Matching powers in a factorization for a sextic potential in three dimensions

(a) A particle in three dimensions has H = −∇² + V with V = r⁶/4 + r⁴ − 3r²/2 (ħ²/2m = 1). E₀ is its lowest energy. Choose the factorization so as to cancel as much of V as possible. Does it give E₀ exactly?
(b) As in (a), with V = r⁶/4 + 2r⁴ + 3r²/2.

Bounds are rounded outwards (lower ones down, upper ones up). Percentages come from the rounded numbers as printed.

(a) The ground state has no node, so work among radial states. Here ∇²ψ = ψ″ + 2ψ′/r, with weight r².

For real W(r), integrating ‖ψ′ + Wψ‖² by parts gives H = A†A + U, with A = d/dr + W and U = V + div W − W², where div W = W′ + 2W/r (it is enough to treat ψ that vanish near r = 0). As A†A ≥ 0, E₀ ≥ inf U, and a number lies under U if the difference can be written with no negative term. Take W = ar³ + br, and cancel the coefficients in U of
  r⁶: 1/4 − a² = 0, take a = 1/2
  r⁴: 1 − 2ab = 1 − b = 0, so b = 1

With W = r³/2 + r,
  div W = 5r²/2 + 3 and W² = r⁶/4 + r⁴ + r²
  U = 3
is constant. A annihilates χ = exp(−∫W), and χ = e^(−r⁴/8 − r²/2) has finite energy. So E₀ = 3 exactly.

For comparison: take ψ = (1 + 5r²/6)φ with φ = e^(−5r²/4), so that ψ′/φ = −25r³/12 − 5r/6. Averaging over the normalized φ², ⟨rⁿ⁺²⟩/⟨rⁿ⟩ = (n + 3)/5, so ⟨r²⟩ = 3/5, ⟨r⁴⟩ = 3/5, ⟨r⁶⟩ = 21/25, ⟨r⁸⟩ = 189/125 and ⟨r¹⁰⟩ = 2079/625. Then
  norm = ⟨25r⁴/36 + 5r²/3 + 1⟩ = 5/12 + 1 + 1 = 29/12
  kinetic = ⟨625r⁶/144 + 125r⁴/36 + 25r²/36⟩ = 175/48 + 25/12 + 5/12 = 295/48
  potential = ⟨25r¹⁰/144 + 10r⁸/9 + 7r⁶/8 − 3r⁴/2 − 3r²/2⟩ = 231/400 + 42/25 + 147/200 − 9/10 − 9/10 = 477/400
and E₀ ≤ (295/48 + 477/400)/(29/12) = 4403/1450 < 3.0366. That is too high by 1.0% of the zero-point energy (3.49).

(b) Take W = ar³ + br, and cancel the coefficients in U of
  r⁶: 1/4 − a² = 0, take a = 1/2
  r⁴: 2 − 2ab = 2 − b = 0, so b = 2

With W = r³/2 + 2r,
  div W = 5r²/2 + 6 and W² = r⁶/4 + 2r⁴ + 4r²
  U = 6
is constant. A annihilates χ = exp(−∫W), and χ = e^(−r⁴/8 − r²) has finite energy. So E₀ = 6 exactly.

For comparison: the state ψ = e^(−ar²/2) has ⟨rⁿ⁺²⟩/⟨rⁿ⟩ = (n + 3)/(2a), and kinetic energy 3a/2. So ⟨H⟩ = 3a/2 + 105/(32a³) + 15/(2a²) + 9/(4a), which has a minimum near a = 2.54, and a = 5/2 gives E₀ ≤ 15/4 + 21/100 + 6/5 + 9/10 = 303/50 = 6.06. That is too high by 1.0% of the zero-point energy.